Quantum free energy of scalar vibrations on a two-dimensional net with coordination 5 and 6 at T = 1/8

The infinite net has sites A, B and C in each cell (r₁,r₂). The bonds are A–B, A–B(−1,0), A–C, A–C(0,−1), A–C(−1,−1), B–C, B–C(1,0), B–C(0,−1) and their translates, where a bare letter means cell 0. Each site has one displacement u, with mass 1. Bonds have energy ½κ(u − u′)², with κ = 1 on every bond. With ħ and Boltzmann's constant 1, bound W, the excess of the quantum over the classical free energy per mode.

Bounds are rounded outwards (lower ones down, upper ones up), and the gaps between them come from the printed numbers.

W is the mean of g = T ln(sinh y/y), y = 4√x, over the eigenvalues x = ω² of D, the matrix of force constants. As a sum of T ln(1 + x/ν²) over Matsubara frequencies ν, g(x) has derivatives of alternating sign. The absolute entries of D map the site weights (3, 3, 4) to (33, 33, 42), at most 11 times as much, so x ≤ 11.

Summing the squares in a row of Dᵏ gives the diagonal of D²ᵏ.
At A and B, D²: 5² + 5×1² = 30; D⁴: 30² + 2×10² + 9² + 2×8² + 3×2² + 9×1² = 1330; D⁶: 195² + 2×88² + 71² + 2×54² + 28² + 2×27² + 2×14² + 5×12² + 2×11² + 4² + 4×3² + 6×2² + 4×1² = 68062.
At C, D²: 6² + 6×1² = 42; D⁴: 42² + 4×10² + 2×9² + 6×2² + 4×1² = 2354; D⁶: 310² + 4×88² + 2×71² + 6×30² + 4×11² + 2×4² + 4×3² + 8×2² + 4×1² = 143146; D⁸: 2354² + 4×750² + 2×549² + 2×340² + 4×336² + 4×87² + 2×76² + 4×55² + 4×37² + 4×34² + 4×12² + 2×8² + 2×6² + 8×4² + 4×3² + 4×1² = 9141874.

For k = 0, 1, …, the moments mₖ = ⟨xᵏ⟩ begin 1, 16/3, 34, 700/3, 5014/3, 12332, 93090, 2147588/3. The means of (11 − x)xᵏ begin 17/3, 74/3, 422/3, 2686/3, 18158/3, 42562.

A Gauss, Radau or Lobatto rule replaces the spectrum by a few weighted nodes with the same moments up to order K, fixing none, one or both ends of x's range as nodes. The others are the roots of a polynomial that is orthogonal under the weight which vanishes at those ends. The rule integrates a Hermite interpolant of g, whose remainder has one sign, so rules with a node at 0 give lower bounds and the others upper bounds.
K = 1: Lobatto gives (17/33) g(0) + (16/33) g(11), so W ≥ 0.605.
   Gauss gives g(16/3), so W ≤ 0.791.
K = 2: Radau gives (25/153) g(0) + (128/153) g(51/8), so W ≥ 0.741.
   Radau gives (289/339) g(74/17) + (50/339) g(11) ≈ 0.5894 + 0.1841, so W ≤ 0.774.
K = 3: Lobatto gives (283/2321) g(0) + 0.81654 g(211/37) + (199/3234) g(11) ≈ 0 + 0.6739 + 0.0768, so W ≥ 0.750.
   Gauss, from the roots of 25x² − 234x + 398, gives 0.3664 g(2.234) + 0.6336 g(7.126) ≈ 0.1602 + 0.6032, so W ≤ 0.764.
K = 4: Radau, from the roots of 199x² − 2206x + 5357, gives 0.06677 g(0) + 0.425413 g(3.59282) + 0.507821 g(7.49260) ≈ 0 + 0.258597 + 0.499102, so W ≥ 0.7576.
   Radau, from the roots of 849x² − 7217x + 10340, gives 0.2957 g(1.824) + 0.68304 g(6.6764) + 0.02124 g(11) ≈ 0.1117 + 0.6239 + 0.0265, so W ≤ 0.7621.
K = 5: Lobatto, from the roots of 517x² − 5255x + 11202, gives 0.05339 g(0) + 0.35449 g(3.0422) + 0.5824 g(7.122) + 0.009729 g(11) ≈ 0 + 0.19236 + 0.55428 + 0.01215, so W ≥ 0.7587.
   Gauss, from the roots of 1073x³ − 15112x² + 58999x − 51220, gives 0.187475 g(1.212) + 0.449433 g(5.0086) + 0.363092 g(7.863) ≈ 0.05221 + 0.34084 + 0.36790, so W ≤ 0.7610.
K = 6: Radau, from the roots of 12805x³ − 205388x² + 981707x − 1285424, gives 0.03502 g(0) + 0.236623 g(2.13882) + 0.4644947 g(5.778266) + 0.263865 g(8.12258) ≈ 0 + 0.100278 + 0.386617 + 0.272879, so W ≥ 0.75977.
   Radau, from the roots of 49345x³ − 641546x² + 2259113x − 1704860, gives 0.1579164 g(1.03427) + 0.3831060 g(4.4352) + 0.4549574 g(7.53176) + 0.004020181 g(11) ≈ 0.038914 + 0.268162 + 0.448623 + 0.005019, so W ≤ 0.76072.

Gaps are relative to the last row's midpoint, W ≈ 0.760, and some odd K are skipped.
K | W ≥ | W ≤ | gap/W
6 | 0.75977 | 0.76072 | 0.13%
7 | 0.75993 | 0.76044 | 0.067%
8 | 0.76014 | 0.76039 | 0.033%
10 | 0.760242 | 0.760308 | 0.0087%
12 | 0.760265 | 0.760285 | 0.0026%
14 | 0.7602726 | 0.7602784 | 0.00076%
16 | 0.7602745 | 0.7602764 | 0.00025%
18 | 0.76027519 | 0.76027575 | 7.4×10⁻⁵%
These rules and 20 exact moments took 0.1 s. The Wigner–Kirkwood series begins 16/9 − 272/45 + 10240/243 − 5134336/14175 ≈ −324.3, with growing terms. Over a range of T, K = 8 gives:
T | W ≥ | W ≤
1/2 | 0.377160 | 0.377161
1/4 | 0.579309 | 0.579318
1/8 | 0.76014 | 0.76039
1/16 | 0.89276 | 0.89374
1/32 | 0.9802 | 0.9821

Doubling the mass of every B changes the moments to 1, 9/2, 313/12, 1345/8, 18395/16, …, and K = 18 then gives 0.67021283 ≤ W′ ≤ 0.67021329. The reduced isotopic partition-function ratio r per B has ln r = 3(W − W′)/T, so 2.161485 ≤ ln r ≤ 2.161511, where Bigeleisen and Mayer's first-order formula gives 6.67.